Choosing moments to bound the energy of an acyclic C₁₄H₁₆ hydrocarbon in the Hubbard model

The molecule is C₁₄H₁₆, with the SMILES C=CC=C(C=C)C=CC(C=C)=CC=C. Its 14 carbons, numbered in that order, have one π orbital each, and the 13 bonds are 1–2–3–4–5–6, 7–8–9–10–11, 12–13–14, 4–7 and 9–12. The Hamiltonian is H = −t Σ hᵢⱼ + U Σ nᵢ↑nᵢ↓, where hᵢⱼ = Σσ (c†ᵢσ cⱼσ + h.c.) hops along a bond. Here t = 1 and U = 6, so energies are in units of t.

E₀ is the lowest energy of this finite lattice model with 14 π electrons. Which of 11 families of constraints raise a lower bound on it most cheaply?

Bounds are rounded outwards (lower ones down, upper ones up), and in the table of candidates, shares between 1.5% and 2% are rounded down. Unless stated otherwise, gaps and percentages come from the printed numbers.

The Hückel levels are ±2.134, ±1.909, ±1.346, ±1.270, ±1, ±0.559 and ±0.257, so 14 free electrons close a shell below a gap of 0.514, at a total of −16.95. With the interaction, the best determinant found, which breaks spin symmetry with |n↑ − n↓| up to 0.94, gives E₀ ≤ −4.204, and a matrix-product state of bond dimension 200 gives E₀ ≤ −5.597. Their difference, 1.393, serves as the correlation energy.

A ground state makes the matrix ⟨A†B⟩ positive semidefinite for A, B in any list of operators, and has ⟨A†(Σnᵢ − 14)⟩ = 0, so the least ⟨H⟩ under these conditions is a lower bound. The first list has 1, cᵢσ, nᵢ, nᵢ↑nᵢ↓, cᵢ↑cᵢ↓, the spins Sᵢ and their adjoints. Averaging over spin rotations, particle–hole conjugation and the twofold symmetry of H leaves 231 unknown moments, and the bound is −16.949, which up to rounding is no better than dropping the interaction. No state has the optimal moments found. They make atom 2 empty, single and double with probabilities p₀ = 0.000, p₁ = 1.000 and p₂ = 0.000, for which Cauchy–Schwarz limits √(⟨h₁₂⟩² + ⟨h₂₃⟩²) to √(8p₁)(√p₀ + √p₂) = 0.00, yet they have √(1.691² + 1.039²) = 1.98.

At atom 4 the equations of motion are
  [c₄↑, H] = −c₃↑ − c₅↑ − c₇↑ + 6n₄↓c₄↑,
  [n₄↓c₄↑, H] = 6n₄↓c₄↑ − (n₄↓c₃↑ − S⁻₄c₃↓ + c†₃↓c₄↑c₄↓) − (n₄↓c₅↑ − S⁻₄c₅↓ + c†₅↓c₄↑c₄↓) − (n₄↓c₇↑ − S⁻₄c₇↓ + c†₇↓c₄↑c₄↓).
They suggest some of these 11 candidates, each taken together with adjoints, spin-rotated images and i ↔ j:
- Hubbard operators: nᵢ↓cᵢ↑ on the 14 atoms
- hops: Σσ c†ᵢσ cⱼσ on the 13 bonds
- spin-flip hops: c†ᵢ↑cⱼ↓ on the 13 bonds
- spin-dressed electrons: Sᶻᵢcⱼ↑ + S⁻ᵢcⱼ↓ on the 13 bonds
- pair-dressed holes: c†ⱼ↓cᵢ↑cᵢ↓ on the 13 bonds
- assisted hops: Σσ (nᵢ,−σ − ½)c†ᵢσ cⱼσ on the 13 bonds
- spin-dressed Hubbard operators: Sᶻᵢ(nⱼ↓ − ½)cⱼ↑ + S⁻ᵢ(nⱼ↑ − ½)cⱼ↓ on the 13 bonds
- distant spin dressings: Sᶻᵢcₖ↑ + S⁻ᵢcₖ↓ on the 14 pairs i, k two bonds apart
- distant hops: c†ᵢσ cₖσ′ on the 14 pairs i, k two bonds apart
- three-site operators: the spin-½ parts of c†cc, one factor per atom, on the 14 connected triples
- three-site density matrices: ρ ⪰ 0 on the 14 connected triples

Each round tries every candidate left. The table gives the share of the remaining gap that it closes, and in brackets the moments that it adds. Of those that close at least 2% and a third of the round's largest share, the best per added moment is kept. A row ends when its family is kept, and too large means over 3500 moments. We stop after six rounds. Figures for sets whose bounds aren't printed use unrounded values.

candidate | round 1 | round 2 | round 3 | round 4 | round 5 | round 6
Hubbard operators | 89% (70)
hops | 65% (162) | 0% (162) | 0% (162) | 6% (134) | 0% (134) | 0% (134)
spin-flip hops | 4% (84) | 0% (84) | 17% (84) | 0% (70) | 0% (70) | 0% (70)
spin-dressed electrons | 0% (162) | 56% (233)
pair-dressed holes | 63% (148) | 7% (226) | 1.9% (368) | 18% (326) | 11% (454) | 11% (578)
assisted hops | 63% (473) | 0% (466) | 0% (466) | 0.2% (396) | 0% (396) | 0% (396)
spin-dressed Hubbard operators | 0% (176) | 44% (233) | 29% (354) | 41% (326)
distant spin dressings | 0% (179) | 25% (263) | 54% (417) | 18% (403) | 28% (527)
distant hops | 0% (362) | 0% (348) | 33% (326) | 0% (319) | 0% (319) | 0% (295)
three-site operators | 0% (955) | 14% (1179) | 51% (1612) | 16% (1556) | 20% (2003) | too large
three-site density matrices | 90% (259) | 47% (238) | 48% (203)

round | added | moments | largest block | seconds for the kept set | E₀ ≥ | gap/correlation energy
1 | Hubbard operators | 301 | 14 | 0.1 | −6.885 | 92%
2 | spin-dressed electrons | 534 | 27 | 0.4 | −6.168 | 41%
3 | three-site density matrices | 737 | 27 | 1.1 | −5.894 | 21%
4 | spin-dressed Hubbard operators | 1063 | 40 | 2.2 | −5.772 | 13%
5 | distant spin dressings | 1590 | 54 | 4.6 | −5.723 | 9.0%
6 | pair-dressed holes | 2168 | 67 | 9.0 | −5.709 | 8.0%

The spin-dressed electrons work together with the Hubbard operators: they raise the bound by under 0.001 in round 1, but by 0.717 in round 2. Once the Hubbard operators are in, the gain from three-site density matrices falls from 10.230 to 0.604. Leaving one family out of the final set multiplies its gap by 3.0 (Hubbard operators), 1.99 (spin-dressed electrons), 1.26 (three-site density matrices), 1.77 (spin-dressed Hubbard operators), 1.39 (distant spin dressings) and 1.13 (pair-dressed holes).

Here are some uncertified moments of the optima found, beside the symmetry-averaged trial state's. Spin correlations are left out where the energy needn't fix them yet.

moment | round 1 | round 2 | round 6 | trial state
⟨n₁↑n₁↓⟩ | 0.035 | 0.036 | 0.037 | 0.040
⟨n₂↑n₂↓⟩ | 0.065 | 0.062 | 0.060 | 0.059
⟨n₃↑n₃↓⟩ | 0.055 | 0.058 | 0.059 | 0.057
⟨n₄↑n₄↓⟩ | 0.076 | 0.076 | 0.076 | 0.073
⟨n₅↑n₅↓⟩ | 0.061 | 0.060 | 0.059 | 0.058
⟨h₁₂⟩ | 0.989 | 0.934 | 0.938 | 0.998
⟨h₂₃⟩ | 0.881 | 0.792 | 0.694 | 0.611
⟨h₃₄⟩ | 0.818 | 0.823 | 0.843 | 0.870
⟨h₄₅⟩ | 0.794 | 0.681 | 0.573 | 0.546
⟨h₄₇⟩ | 0.811 | 0.743 | 0.683 | 0.596
⟨S₁·S₂⟩ | – | −0.533 | −0.523 | −0.576
⟨S₂·S₃⟩ | – | −0.408 | −0.312 | −0.245
⟨S₃·S₄⟩ | – | −0.434 | −0.422 | −0.443
⟨S₄·S₅⟩ | – | −0.325 | −0.203 | −0.188

The mean occupations per one-electron orbital, each rounded on its own, are:

level | round 1 | round 2 | round 6 | trial state
−2.134 | 1.818 | 1.747 | 1.716 | 1.703
−1.909 | 1.786 | 1.722 | 1.693 | 1.673
−1.346 | 1.668 | 1.624 | 1.593 | 1.581
−1.270 | 1.646 | 1.606 | 1.574 | 1.565
−1.000 | 1.555 | 1.554 | 1.547 | 1.539
−0.559 | 1.349 | 1.397 | 1.405 | 1.400
−0.257 | 1.169 | 1.243 | 1.240 | 1.274
0.257 | 0.831 | 0.757 | 0.760 | 0.726
0.559 | 0.651 | 0.603 | 0.595 | 0.600
1.000 | 0.445 | 0.446 | 0.453 | 0.461
1.270 | 0.354 | 0.394 | 0.426 | 0.435
1.346 | 0.332 | 0.376 | 0.407 | 0.419
1.909 | 0.214 | 0.278 | 0.307 | 0.327
2.134 | 0.182 | 0.253 | 0.284 | 0.297

With the multipliers checked in interval arithmetic, the families kept give −5.709 ≤ E₀ ≤ −5.597. For other values of U, here is the bracket with the first list and Hubbard operators, and the share of it that one more family closes.

U | 1 | 2 | 4 | 8 | 16
E₀ ≤ | −13.756 | −11.171 | −7.632 | −4.365 | −2.275
E₀ ≥ | −13.977 | −11.792 | −8.794 | −5.597 | −3.107
hops | 0% | 0% | 0% | 0% | 0%
spin-flip hops | 0% | 0% | 0% | 0% | 0%
spin-dressed electrons | 54% | 55% | 55% | 57% | 59%
pair-dressed holes | 14% | 11% | 8% | 5% | 2%
assisted hops | 0% | 0% | 0% | 0% | 0%
spin-dressed Hubbard operators | 22% | 24% | 32% | 54% | 62%
distant spin dressings | 43% | 37% | 30% | 21% | 11%
distant hops | 0% | 0% | 0% | 0% | 0%
three-site operators | 17% | 17% | 16% | 12% | 5%
three-site density matrices | 19% | 29% | 40% | 52% | 61%